Using the spin of an open shell in a 2-RDM bound: 6 electrons in 6 orbitals of triplet oxyallyl with its O–C2 bond stretched to 3.00 Å

Triplet oxyallyl (C₃H₄O, SMILES O=C([CH2])[CH2], with its heavy atoms numbered from the left), with its O–C2 bond stretched from 1.25 to 3.00 Å. Bond lengths in Å: C4–H8 1.07. We keep 6 electrons in 6 localized ROHF/6-31G* orbitals of the triplet, and freeze the other 24. Filled in the mean field: 1 = σ(C4–H8), 2 = σ(O–C2). Half filled: 3 = p(O), 4 = p(C3) − p(C4). Empty: 5 = σ*(O–C2), 6 = σ*(C4–H8).

H = Σ h_pq E_pq + ½ Σ (pq|rs)(E_pq E_rs − δ_qr E_ps), where E_pq = a_p†a_q + b_p†b_q, and a and b annihilate up and down electrons. Our bounds are for this finite model, defined by these rounded integrals, with h_pq = h_qp, (pq|rs) = (qp|rs) = (rs|pq) and all others zero. Repulsion integrals under 2 were replaced by their mean field. All energies are in millihartree.
h11 = −2226, h22 = −1841, h33 = −1951, h44 = −1491, h55 = −1578, h66 = −1287, h12 = 6, h15 = 27, h16 = −110, h25 = −147, h26 = −10, h34 = −3, h56 = −78
(11|11) = 697, (11|22) = 161, (11|33) = 116, (11|44) = 339, (11|55) = 234, (11|66) = 643, (22|22) = 487, (22|33) = 532, (22|44) = 182, (22|55) = 393, (22|66) = 161, (33|33) = 809, (33|44) = 132, (33|55) = 339, (33|66) = 119, (44|44) = 378, (44|55) = 261, (44|66) = 326, (55|55) = 498, (55|66) = 227, (66|66) = 648
(12|12) = 4, (14|14) = 21, (15|15) = 11, (16|16) = 153, (23|23) = 26, (25|25) = 173, (26|26) = 6, (35|35) = 11, (46|46) = 13, (56|56) = 5
(11|12) = 22, (11|15) = −56, (11|16) = 11, (11|25) = −56, (11|26) = −29, (11|34) = 2, (11|56) = −26, (22|12) = −6, (22|15) = 18, (22|16) = 19, (22|25) = 107, (22|26) = 28, (22|56) = 14, (33|12) = 3, (33|15) = 13, (33|16) = 12, (33|25) = 217, (33|26) = 39, (33|56) = 24, (44|12) = −4, (44|15) = −9, (44|16) = 56, (44|25) = −62, (44|26) = −8, (44|56) = −16, (55|12) = −19, (55|15) = 28, (55|16) = 35, (55|25) = −65, (55|26) = 12, (55|56) = −4, (66|12) = 21, (66|15) = −49, (66|16) = −18, (66|25) = −51, (66|26) = −30, (66|34) = 2, (66|56) = −22
(12|15) = −5, (12|16) = −11, (12|25) = 12, (14|45) = −2, (14|46) = 14, (15|16) = −5, (15|25) = −9, (15|26) = 3, (15|56) = 3, (16|25) = −9, (16|26) = 11, (16|56) = −18, (23|35) = 17, (23|36) = 3, (25|26) = 17, (25|56) = 16, (26|56) = 2, (35|36) = 2, (45|46) = −2

How cheaply can we narrow the window on the energy E of the lowest triplet, and how much comes from its spin alone? The variational 2-RDM (two-electron reduced density matrix) lower bound, or bootstrap, is a semidefinite program. Its unknowns are the one- and two-body moments (expectation values), and it minimizes ⟨H⟩ under conditions that the true state meets. The moments that it finds, the minimizer, need not be those of any state. They can be taken real, and averaged over spin rotations and the changes of orbitals' signs that leave H unchanged. For an open shell, averaging over rotations makes the program smaller but the bound weaker. We start with the sum rules ⟨N⟩ = 6, ⟨E_pq N⟩ = 6⟨E_pq⟩ and ⟨S²⟩ = 2, and with ⟨O†O⟩ ≥ 0 for every O that removes two electrons (the P condition), adds two (Q) or moves one (G). Our plan from the start is to take the state with Sz = S in place of the average over rotations. In the first step we compare that with some cheap conditions, and then we set a target for the gap. At each later step we try further conditions, going on to larger ones, up to a limit, if none gains much. We shortlist them by their results, and from that list keep the cheapest that meets the target, or else the cheapest that gains at least half as much as the best.

For orbital 1, say, α1 = a1†a1, β1 = b1†b1, α1′ = 1 − α1, n1 = E11, m1 = 2 − n1, q1 = n1 − 1, S1 is its spin, and z1, s1 and d1 project on zero, single and double occupation. A configuration lists the number of electrons in each orbital. The upper bound comes from a trial state, here the lowest triplet eigenvector, at −7417.334. Its main configurations, with their weights rounded down, are 221100 78.8%, 201120 10.3%, 211110 9.2%, 021102 0.56%, 201111 0.46%, 211101 0.20%. Numbers are computed in floating point unless they are called proved. Proved bounds are rounded outwards. Unproved energies and gains can be off by 1 in their last digit, as we round them so that they add up. Working uses the printed numbers, an expectation value given without working uses the unrounded moments, and a 0 may be a small number rounded.

Step 1. P, Q and G give −7429.085, which leaves a gap of 11.751. We show a few of the moments, rounded, in units of 10⁻⁴. We mostly pick ones that differ a lot from the trial state's, or that a test below depends on.
moment | meaning | trial state | minimizer
m2q4 | holes in σ(O–C2) times excess electrons in orbital 4 | 0 | −1114
q3n5 | excess electrons in p(O) times electrons in σ*(O–C2) | 0 | 1050
q4n5 | excess electrons in orbital 4 times electrons in σ*(O–C2) | 0 | −1090
S2·S4 | spin correlation of σ(O–C2) and orbital 4 | 236 | 471
S3·S4 | spin correlation of p(O) and orbital 4 | 2317 | 2430
E52² | a pair from σ(O–C2) to σ*(O–C2) | −5750 | −6435
E53² | a pair from p(O) to σ*(O–C2) | 0 | −47
Against the trial state, the minimizer changes the terms of H that move no electrons by −5.64. Among the others, it saves most on moving a pair from σ(O–C2) to σ*(O–C2) (−11.85).

In this step we search separately for inequalities that involve the total spin, and reserve up to two numbered tests for them, even if other kinds of test promise more. To find the other numbered tests, we scan thousands of simple inequalities at the minimizer, and pick a few that it breaks, favouring short ones with a large estimated gain.

(1) While orbital 4 holds one electron, the other orbitals have spin ½ or 3/2, to make 1 in all. Then S4·S = ½(S² + S4² − (S − S4)²) is 1 or −½. So S4·S ≤ s4.
⟨S4·S⟩ = ⟨¾ s4 + S1·S4 + S2·S4 + S3·S4 + S4·S5 + S4·S6⟩ = ¾(9751) + 30 + 471 + 2430 + (−133) + 31 ≈ 10142
⟨s4 − S4·S⟩ = 9751 − 10142 = −391, which is impossible. The trial state gives 8.7.

(2) An orbital that is empty or doubly occupied acts as a spin ½ (Anderson's pseudospin), which adding a pair flips. W = ¼[(n3 − 1)(n5 − 1) − (E35² + E53²)] is a product of the pseudospins of p(O) and σ*(O–C2). It is ¼ or −¾ if neither is singly occupied, and otherwise 0. So W ≤ ¼(1 − s3).
⟨¼(1 − s3) − W⟩ = ⟨¼ + ¼ q3 − ¼ s3 − ¼ q3n5 + ½ E53²⟩ = 2500 + ¼(253) − ¼(9745) − ¼(1050) + ½(−47) = −159, which is impossible. The trial state gives 0.

(3) An odd number of electrons in σ(C4–H8), σ*(O–C2) and σ*(C4–H8) leaves a net spin. With Y = m1 − 2 q4 − n5 − n6 + 1 and T = S1 − S5 − S6, Y + 2Tz is odd, so its square is at least 1, and averaging over rotations gives 3Y² + 4T² ≥ 3.
⟨Y²⟩ = ⟨5 + 3 m1 − 4 q4 − n5 − n6 + 2 z1 − 4 s4 + 2 d5 + 2 d6 − 4 m1q4 − 2 m1n5 − 2 m1n6 + 4 q4n5 + 4 q4n6 + 2 n5n6⟩ = 50000 + 3(174) − 4(−248) − 3128 − 246 + 2(85) − 4(9751) + 2(1307) + 2(84) − 4(−3) − 2(180) − 2(340) + 4(−1090) + 4(−28) + 2(255) = 7098
⟨T²⟩ = ⟨¾ s1 + ¾ s5 + ¾ s6 − 2 S1·S5 − 2 S1·S6 + 2 S5·S6⟩ = ¾(3) + ¾(514) + ¾(78) − 2(−5) − 2(−2) + 2(−53) ≈ 354
⟨3Y² + 4T² − 3⟩ = 3(7098) + 4(354) − 30000 = −7290, which is impossible. The trial state gives 124.

Erdahl's T2 condition is ⟨O†O + OO†⟩ ≥ 0 for any sum O of products of a creator followed by two annihilators. The three-body terms cancel. T2′ extends T2 by letting each of its two squares add its own single annihilators, on any of the same orbitals, to O. Braces limit O to some orbitals. Three sets in braces give the orbitals for each of O's three factors. Doublet or quartet limits O to that spin. We can ask that a few orbitals have a positive reduced density matrix, with only the electron numbers and spins that the other orbitals can complete. Its higher moments are new unknowns, shared with any other condition on those orbitals. Three-positivity is ⟨O†O⟩ ≥ 0 for every O with terms of degree one and three, with the three-body moments as new unknowns.
A condition's cost is its number of Lagrange multipliers: one for an equation or inequality, and r(r + 1)/2 for each spin block with r rows, which makes 2034 for P, Q and G. Its least eigenvalue is that of its matrix at the current minimizer, in the moments' units, with a row for each distinct product of operators. Its gain is the rise in the bound when we add it and solve again. A density matrix has a row for each allowed state. Higher moments are chosen to make the least eigenvalue as large as possible, even where kept conditions share them.
Instead of averaging over rotations, we can take the member |ψ⟩ of the multiplet with Sz = S. Its up and down moments are then separate unknowns, the sum rules say that N↑ − 4, N↓ − 2 and S₊ = Σ a_p†b_p annihilate it, and each block has one change in Sz instead of one spin.
To search for good orbitals for a type of condition, we estimate the gains of many choices, solve with up to three of the most promising, and list the best. Other candidates may just take the orbitals of a numbered test. In all we solve with 15 conditions, and list 11.
condition | cost | least eigenvalue | gain
(3) alone | 1 | – | 1.543
(2) alone | 1 | – | 0.437
(1) alone | 1 | – | 0.308
(1) for every choice of orbitals | 6 | – | 0.522
(2) for every choice of orbitals | 30 | – | 0.491
density matrix of {1,4,5,6} | 813 | −7.1 | 3.339
density matrix of {2,3,5,6} | 813 | −11 | 10.157
T2′ on {2,3,5,6}†{2,5}{2,3,5} | 898 | −394 | 7.372
three-positivity on {2,3,5} | 1094 | −252 | 8.210
quartet T2 on {1,2,3,5,6} | 1275 | −193 | 1.667
P, Q and G for Sz = S | 5772 | – | 10.924
Taking Sz = S gains most in this table, but we put a low cap on the others' cost. Adding all of T1 instead, as defined below, would gain 7.644 at a cost of 2695. As planned, we take Sz = S from now on, and the gap falls to 0.827. We set a target of 0.07.

Step 2.
moment | meaning | trial state | minimizer
m1n5 | holes in σ(C4–H8) times electrons in σ*(O–C2) | 58 | 142
m2q3 | holes in σ(O–C2) times excess electrons in p(O) | 0 | 34
α2 − β2 | spin density of σ(O–C2) | 937 | 958
α4 − β4 | spin density of orbital 4 | 9991 | 9962
E61 | an electron from σ(C4–H8) to σ*(C4–H8) | −183 | −173

T1 is like T2, but for products of three annihilators.
(4) This tests the spins and occupations of σ(C4–H8), σ*(O–C2) and σ*(C4–H8) with the T1 operators u = a1a5b6, v = a1b5a6 and w = b1a5a6, writing (u,v) for ⟨u†v + vu†⟩.
(u,u) = ⟨α1α5β6 + α1′α5′β6′⟩ = ⟨α1′ − α1′α5 − α1′β6 + α5β6⟩ = 81 − 45 − 77 + 51 = 10
(v,v) = ⟨α1β5α6 + α1′β5′α6′⟩ = ⟨α1′ − α1′β5 − α1′α6 + β5α6⟩ = 81 − 19 − 79 + 37 = 20
(w,w) = ⟨β1α5α6 + β1′α5′α6′⟩ = ⟨β1′ − β1′α5 − β1′α6 + α5α6⟩ = 93 − 46 − 83 + 44 = 8
(u,v) = ⟨−a5†b6†b5a6⟩ = −29
(u,w) = ⟨−a1†b6†b1a6⟩ = 0
(v,w) = ⟨−a1†b5†b1a5⟩ = −6
For O = 2u + 2v + w, (O,O) = 4(10) + 4(20) + 8 + 8(−29) + 4(0) + 4(−6) = −128, which is impossible. The trial state gives 13.7.

(5) X = α3 + β3 − β2′ takes integer values, so X(X − 1) ≥ 0.
⟨½X(X − 1)⟩ = ⟨β2′ − β2′α3 − β2′β3 + α3β3⟩ = 2056 − 1675 − 398 + 12 = −5, which is impossible. The trial state gives 0.

Spin-resolved P, Q and G count only the part of O|ψ⟩ whose spin equals its Sz = M ≥ 0. With O′ = [S₊, O] and O″ = [S₊, O′], its squared norm is ⟨O†O⟩ − ⟨O′†O′⟩/(2M + 2) + ⟨O″†O″⟩/(2(2M + 2)(2M + 3)).
We solve with 14 conditions, and list 10.
condition | cost | least eigenvalue | gain
T1 on {1}{5}{6} | 14 | −16 | 0.048
density matrix of {2,3} | 26 | – | 0.027
T1 on {1,5,6} | 92 | −19 | 0.244
T2 on {4}†{1,6}{1,5,6} | 144 | −8.8 | 0.121
T1 on {1,2,5,6} | 620 | −38 | 0.508
spin-resolved P | 906 | −7.8 | 0.022
spin-resolved Q | 906 | −8.6 | 0.025
T1 on {1,5}{3,5,6}{1,2,5,6} | 1422 | −37 | 0.477
T2 on {1,5,6} | 1422 | −17 | 0.113
spin-resolved G | 3960 | −64 | 0.122
We keep T1 on {1,2,5,6}, and the gap falls to 0.319.

Step 3.
moment | meaning | trial state | minimizer
α2 − β2 | spin density of σ(O–C2) | 937 | 958
α4 − β4 | spin density of orbital 4 | 9991 | 9955
S4·S5 | spin correlation of orbital 4 and σ*(O–C2) | −53 | −80
E61 | an electron from σ(C4–H8) to σ*(C4–H8) | −183 | −180
E41E64 | electrons from σ(C4–H8) to orbital 4 and from orbital 4 to σ*(C4–H8) | −247 | −336

(6) O = 3 b6†b4 + a1†a4 leads to M = 1, and has O′ = −a1†b4 + 3 a6†b4 and O″ = 0.
⟨O†O⟩ = ⟨9 β4 + α1′α4 − 9 β4β6 + 6 a4†b6†b4a1⟩ = 9(16) + 73 − 9(8) + 6(−23) = 7
⟨O′†O′⟩ = ⟨9 β4 + α1′β4 − 9 β4α6 + 6 a6†a1β4⟩ = 9(16) + 6 − 9(8) + 6(0) = 78
So the part with that spin has a squared norm proportional to 4⟨O†O⟩ − ⟨O′†O′⟩ = 4(7) − 78 = −50, which is impossible. The trial state gives 41. Mixing in 50/91 ≈ 55% of the trial state would repair it, so alone it can close at most that much of the gap.

(7) This tests the amplitude for moving an electron from σ*(O–C2) to σ*(C4–H8) with the T1 operators u = b1a4b6, v = a1b1b4 and w = b1a4b5.
(u,u) = ⟨β1α4β6 + β1′α4′β6′⟩ = ⟨β1′ − β1′α4 − β1′β6 + α4β6⟩ = 89 − 81 − 79 + 106 = 35
(v,v) = ⟨α1β1β4 + α1′β1′β4′⟩ = ⟨β4 + α1′β1′ − α1′β4 − β1′β4⟩ = 16 + 74 − 6 − 9 = 75
(w,w) = ⟨β1α4β5 + β1′α4′β5′⟩ = ⟨β1′ − β1′α4 − β1′β5 + α4β5⟩ = 89 − 81 − 22 + 1611 = 1597
(u,v) = ⟨−a4†b6†b4a1⟩ = 23
(u,w) = ⟨−b6†b5β1′ + b6†b5α4⟩ = −2 + 240 = 238
(v,w) = ⟨−a4†b5†b4a1⟩ = −3
For O = 7u − 2v − w, (O,O) = 49(35) + 4(75) + 1597 − 28(23) − 14(238) + 4(−3) = −376, which is impossible. The trial state gives 114.

We solve with 14 conditions, and list 10.
condition | cost | least eigenvalue | gain
(6) alone | 1 | – | 0.004
T1 on {1}{4}{1,5,6} | 62 | −8.1 | 0.068
T2 on {1,3} | 116 | −3.2 | 0.001
T1 on {3}{2,3}{1,2,4,5,6} | 362 | −7.3 | 0.126
T1 on {2,3,5,6} | 620 | −8.9 | 0.131
spin-resolved Q | 906 | −1.1 | 0.006
spin-resolved P | 906 | −2.6 | 0.006
T1 on {1,5}{3,5,6}{1,2,5,6} | 1422 | −3.4 | 0.008
T2 on {1,2,5,6}†{4}{1,5,6} | 1488 | −6.6 | 0.085
spin-resolved G | 3960 | −2.5 | 0.040
The last addition has cut the gain of T1 on {1,5}{3,5,6}{1,2,5,6} from 0.477 to 0.008. We keep T1 on {1}{4}{1,5,6}, and the gap falls to 0.251.

Step 4. The unit is now 10⁻⁵.
moment | meaning | trial state | minimizer
q3 | excess electrons in p(O) | 0 | 64
q4n5 | excess electrons in orbital 4 times electrons in σ*(O–C2) | 0 | −140
α3 − β3 | spin density of p(O) | 92250 | 91895
α5 − β5 | spin density of σ*(O–C2) | −1573 | −1128
S4·S5 | spin correlation of orbital 4 and σ*(O–C2) | −529 | −263
Against the trial state, the minimizer changes the terms of H that move no electrons by +0.230. Among the others, it saves most on moving an electron from σ(C4–H8) to σ*(C4–H8) (−0.180), then an electron from σ*(O–C2) to σ*(C4–H8) (−0.091), then an electron from σ(C4–H8) to σ*(O–C2) (−0.084).

(8) This tests the amplitude for moving an electron from σ(C4–H8) to σ*(O–C2) with the T1 operators u = a1a4b4 and v = a4b4a5.
(u,u) = ⟨α1α4β4 + α1′α4′β4′⟩ = ⟨α1′ − α1′α4 − α1′β4 + α4β4⟩ = 781 − 756 − 44 + 1 = −18, which is already impossible
(v,v) = ⟨α4β4α5 + α4′β4′α5′⟩ = ⟨1 − α4 − β4 − α5 + α4β4 + α4α5 + β4α5⟩ = 100000 − 99834 − 95 − 14843 + 1 + 14679 + 79 = −13, which is already impossible
(u,v) = ⟨−a5†a1 + a5†a1α4 + a5†a1β4⟩ = −(−1141) + (−1137) + 11 = 15
For O = u − v, (O,O) = −18 + (−13) − 2(15) = −61, which is impossible. The trial state gives 0.

(9) X = α3 + β3 + β6 − 1 takes integer values, so X(X − 1) ≥ 0.
⟨½X(X − 1)⟩ = ⟨1 − α3 − β3 − β6 + α3β3 + α3β6 + β3β6⟩ = 100000 − 95979 − 4085 − 1159 + 64 + 1029 + 90 = −40, which is impossible. The trial state gives 0.

We solve with 14 conditions, and list 10.
condition | cost | least eigenvalue | gain
T1 on {4}{4}{1,5} | 6 | −30 | 0.009
density matrix of {3,6} | 26 | – | 0.003
(9) for every choice of orbitals | 30 | – | 0.005
T2 on {1,3} | 116 | −29 | 0.001
T1 on {2}{1,3}{2,3,5,6} | 372 | −57 | 0.074
T1 on {2,3,5,6} | 620 | −70 | 0.093
spin-resolved Q | 906 | −10 | 0.002
spin-resolved P | 906 | −16 | 0.007
T2 on {1,2,5,6}†{4}{1,5,6} | 1488 | −49 | 0.034
spin-resolved G | 3960 | −43 | 0.030
We keep T1 on {2}{1,3}{2,3,5,6}, and the gap falls to 0.177.

Step 5.
moment | meaning | trial state | minimizer
m2q3 | holes in σ(O–C2) times excess electrons in p(O) | 0 | 77
α3 − β3 | spin density of p(O) | 92250 | 92047
α5 − β5 | spin density of σ*(O–C2) | −1573 | −1337
S4·S5 | spin correlation of orbital 4 and σ*(O–C2) | −529 | −415
E61 | an electron from σ(C4–H8) to σ*(C4–H8) | −1827 | −1810

(10) This tests the amplitude for moving an electron from σ(O–C2) to σ*(C4–H8) with the T1 operators u = b2a3b3, v = a3b3b6 and w = a3b3b5.
(u,u) = ⟨β2α3β3 + β2′α3′β3′⟩ = ⟨β2′ − β2′α3 − β2′β3 + α3β3⟩ = 0
(v,v) = ⟨α3β3β6 + α3′β3′β6′⟩ = ⟨1 − α3 − β3 − β6 + α3β3 + α3β6 + β3β6⟩ = −12, which is already impossible
(w,w) = ⟨α3β3β5 + α3′β3′β5′⟩ = ⟨1 − α3 − β3 − β5 + α3β3 + α3β5 + β3β5⟩ = 17
(u,v) = ⟨−b6†b2 + b6†b2α3 + b6†b2β3⟩ = −22
(u,w) = ⟨−b5†b2 + b5†b2α3 + b5†b2β3⟩ = −15
(v,w) = ⟨−b6†b5 + b6†b5α3 + b6†b5β3⟩ = −11
For O = 2u + 2v + w, (O,O) = 4(0) + 4(−12) + 17 + 8(−22) + 4(−15) + 4(−11) = −311, which is impossible. The trial state gives 0.1.

We solve with 18 conditions, and list 12. From a long list like this one we also drop some at random, but never the best of all.
condition | cost | least eigenvalue | gain
(10) with any coefficients | 6 | −35 | 0.009
T1 on {2,3,5} | 92 | −8.4 | 0.005
T2 on {1,3} | 116 | −1.5 | 0.000
T2 on {1,5,6}†{4}{1,6} | 384 | −22 | 0.010
T1 on {4}{2,4,6}{1,4,5,6} | 450 | −26 | 0.021
T1 on {2,3,5,6} | 620 | −39 | 0.022
spin-resolved Q | 906 | −5.1 | 0.002
spin-resolved P | 906 | −12 | 0.006
T1 on {1,4}{1,2,5,6}{2,4,5,6} | 1812 | −34 | 0.062
T2′ on {1,5,6} | 1896 | −8.6 | 0.019
T1 on {1,2,4,5,6} | 2660 | −34 | 0.064
spin-resolved G | 3960 | −12 | 0.024
We keep T1 on {1,4}{1,2,5,6}{2,4,5,6}, and the gap falls to 0.115.

Step 6.
moment | meaning | trial state | minimizer
α3 − β3 | spin density of p(O) | 92250 | 92084
α5 − β5 | spin density of σ*(O–C2) | −1573 | −1376
S4·S5 | spin correlation of orbital 4 and σ*(O–C2) | −529 | −396
E65 | an electron from σ*(O–C2) to σ*(C4–H8) | 4576 | 4608
E62q3 | an electron from σ(O–C2) to σ*(C4–H8), times excess electrons in p(O) | 0 | −22

(11) This tests the amplitude for moving an electron from σ(O–C2) to σ*(C4–H8) with the T1 operators u = b2a3b3, v = a3b3b6 and w = b1a3b3.
(u,u) = ⟨β2α3β3 + β2′α3′β3′⟩ = ⟨β2′ − β2′α3 − β2′β3 + α3β3⟩ = 0
(v,v) = ⟨α3β3β6 + α3′β3′β6′⟩ = ⟨1 − α3 − β3 − β6 + α3β3 + α3β6 + β3β6⟩ = −5, which is already impossible
(w,w) = ⟨β1α3β3 + β1′α3′β3′⟩ = ⟨β1′ − β1′α3 − β1′β3 + α3β3⟩ = 18
(u,v) = ⟨−b6†b2 + b6†b2α3 + b6†b2β3⟩ = −13
(u,w) = ⟨−b2†b1 + b2†b1α3 + b2†b1β3⟩ = −8
(v,w) = ⟨−b6†b1 + b6†b1α3 + b6†b1β3⟩ = −2
For O = 3u + 3v + w, (O,O) = 9(0) + 9(−5) + 18 + 18(−13) + 6(−8) + 6(−2) = −321, which is impossible. The trial state gives 0.2.

We solve with 17 conditions, and list 12.
condition | cost | least eigenvalue | gain
T2 on {1,2} | 116 | 58 | 0.000
density matrix of {1,5,6} | 205 | – | 0.020
T1 on {2,3,5,6} | 620 | −23 | 0.016
T1 on {1,2,3,6} | 620 | −21 | 0.004
spin-resolved P | 906 | −3.9 | 0.002
spin-resolved Q | 906 | −0.90 | 0.001
T2 on {2,5,6}†{1,6}{5,6} | 1020 | −3.6 | 0.001
T1 on {1,2,4,5,6} | 2660 | −3.0 | 0.002
spin-resolved G | 3960 | −14 | 0.011
T2 on {1,2,5,6}†{1,5,6}{1,2,5,6} | 7740 | −13 | 0.035
all of T1 | 8610 | −32 | 0.028
T2′ on {1,2,5,6}†{1,5,6}{1,2,5,6} | 9156 | −21 | 0.048
We keep T2′ on {1,2,5,6}†{1,5,6}{1,2,5,6}, and the gap falls to 0.067.

That meets the target. All three spin-resolved conditions, in place of our additions, would leave 0.683. Leaving out each addition in turn would lose 0.009, 0.000, 0.015, 0.015 and 0.048. So T1 on {1}{4}{1,5,6}, the costliest that the target can spare, could now be dropped, which would save 62 and leave a gap of 0.067. For comparison, P, Q and G for Sz = S would leave 0.087 with all of T1 at a cost of 8610, or 0.001 with all of T2′ at a cost of 109632.

For the conditions that we kept, the Lagrange multipliers write H as a constant plus terms with nonnegative expectation values (a sum-of-squares certificate, too long to print). Rounding them and the trial state, checking in exact arithmetic and rounding the result outwards proves −7417.401 ≤ E ≤ −7417.333.
Evaluating the certificate in the trial state shows where the remaining gap is, rounded so as to add up: 0.002 in P, 0.002 in Q, 0.038 in G, 0.002 in T1 on {1,2,5,6}, 0.007 in T1 on {2}{1,3}{2,3,5,6}, 0.007 in T1 on {1,4}{1,2,5,6}{2,4,5,6} and 0.009 in T2′ on {1,2,5,6}†{1,5,6}{1,2,5,6}. The other condition has under 0.001.